Quenched free energy of a disordered copolymer at an interface

A directed polymer runs through four layers, and at each step stays, with weight x, or moves to an adjacent one. The new monomer gains the weight u in the first two layers or v in the last two. Steps are independently of type A with v = 1 or B with v = 6, with probabilities 4/5 and 1/5, and x = 2 and u = 1 throughout. Bound γ = lim ⟨ln Z⟩/N = −βf per step.

Bounds are rounded outwards (lower ones down, upper ones up), as are the least and greatest ratios below. Gaps come from the printed numbers.

The state is the layer. From the old state (row) to the new (column), the transfer matrices are A = [2 1 0 0; 1 2 1 0; 0 1 2 1; 0 0 1 2] and B = [2 1 0 0; 1 2 6 0; 0 1 12 6; 0 0 6 12].

By Jensen, averaging Z itself bounds γ from above: (4/5)A + (1/5)B = [2 1 0 0; 1 2 2 0; 0 1 4 2; 0 0 2 4] has the characteristic polynomial λ⁴ − 12λ³ + 45λ² − 60λ + 20 and top eigenvalue 6.2635, so γ ≤ 1.8348. Multiplying each type's matrix by some c > 0 only adds ⟨ln c⟩ to γ, but can improve this annealed bound (Morita). Annealing shifts the types' frequencies to 0.427 and 0.573, and c = (4, 1) counters that. It gives [34 17 0 0; 17 34 22 0; 0 17 44 22; 0 0 22 44]/5, with eigenvalue 14.5536, and subtracting (4/5) ln 4 leaves γ ≤ 1.5689. Such weights on runs of 2, 3 and 4 steps give 1.56692, 1.56680 and 1.56674. From below, ln Z is convex in the entries' logarithms, so each entry may be replaced by its geometric mean: [2 1 0 0; 1 2 1.431 0; 0 1 2.862 1.431; 0 0 1.431 2.862] has eigenvalue 4.6433, and γ ≥ 1.5354.

End the product of matrices with the column e = (1, 1, 2, 1), which doesn't change γ. A step M after the k steps W multiplies Z by a weighted mean of the ratios of WMe's components to We's, whatever came earlier. So the mean logarithms of the least and greatest ratio bound γ.
k = 0: Ae = (3, 5, 6, 4): 3 to 5; Be = (3, 15, 31, 24): 3 to 24. So ln 3 ≤ γ ≤ (4/5) ln 5 + (1/5) ln 24, or 1.098 ≤ γ ≤ 1.924.
k = 1: AAe = (11, 19, 21, 14): 7/2 to 19/5; ABe = (21, 64, 101, 79): 7 to 79/4; BAe = (11, 49, 101, 84): 101/31 to 11/3; BBe = (21, 219, 531, 474): 7 to 79/4. So (16/25) ln(7/2) + (1/5) ln 7 + (4/25) ln(101/31) ≤ γ ≤ (16/25) ln(19/5) + (1/5) ln(79/4) + (4/25) ln(11/3), or 1.379 ≤ γ ≤ 1.659.
k = 2: AAAe = (41, 70, 75, 49): 7/2 to 41/11; AABe = (106, 250, 345, 259): 106/11 to 37/2; ABAe = (71, 210, 335, 269): 105/32 to 269/79; ABBe = (261, 990, 1755, 1479): 87/7 to 1479/79; BAAe = (41, 175, 355, 294): 7/2 to 41/11; BABe = (106, 755, 1750, 1554): 106/11 to 37/2; BBAe = (71, 715, 1765, 1614): 715/219 to 269/79; BBBe = (261, 3645, 9435, 8874): 87/7 to 1479/79. So 1.455 ≤ γ ≤ 1.623.
k = 3: AAAAe = (152, 256, 269, 173): 173/49 to 152/41; AAABe = (462, 951, 1199, 863): 462/41 to 863/49; AABAe = (352, 826, 1149, 873): 413/125 to 873/259; AABBe = (1512, 3996, 5979, 4713): 756/53 to 18.197; ABAAe = (257, 746, 1179, 943): 943/269 to 257/71; ABABe = (967, 3366, 5809, 4858): 967/71 to 18.060; ABBAe = (857, 3266, 5859, 4993): 857/261 to 3.376; ABBBe = (4167, 16986, 31389, 27183): 463/29 to 533/29; BAAAe = (152, 631, 1264, 1038): 173/49 to 152/41; BAABe = (462, 2676, 5944, 5178): 462/41 to 863/49; BABAe = (352, 2501, 5844, 5238): 3.312 to 873/259; BABBe = (1512, 12771, 30924, 28278): 756/53 to 18.197; BBAAe = (257, 2521, 6199, 5658): 943/269 to 257/71; BBABe = (967, 12116, 31079, 29148): 967/71 to 18.060; BBBAe = (857, 12091, 31579, 29958): 857/261 to 3.376; BBBBe = (4167, 64161, 170109, 163098): 463/29 to 533/29. The unrounded ratios give 1.498 ≤ γ ≤ 1.606.

Gaps are relative to the plain annealed bound's excess over the last row's midpoint, 0.268.
k | sequences | γ ≥ | γ ≤ | gap | time
3 | 16 | 1.498 | 1.606 | 40% | <0.01 s
4 | 32 | 1.523 | 1.594 | 26% | <0.01 s
5 | 64 | 1.539 | 1.585 | 17% | <0.01 s
6 | 128 | 1.548 | 1.579 | 12% | <0.01 s
7 | 256 | 1.555 | 1.575 | 7.5% | <0.01 s
8 | 512 | 1.559 | 1.572 | 4.9% | <0.01 s
10 | 2,048 | 1.5634 | 1.5689 | 2.1% | <0.01 s
12 | 8,192 | 1.5653 | 1.5677 | 0.90% | 0.02 s
14 | 32,768 | 1.56610 | 1.56709 | 0.37% | 0.1 s
16 | 131,072 | 1.56643 | 1.56686 | 0.16% | 0.5 s
18 | 524,288 | 1.56657 | 1.56676 | 0.071% | 2 s

The periodic chain AABAA = [162 290 310 188; 240 572 778 560; 210 678 1122 915; 113 460 865 762] grows at 1.5539 per step, below γ. Long pure stretches, with eigenvalues (5 + √5)/2 and 18.1889, give 1.6089, above γ.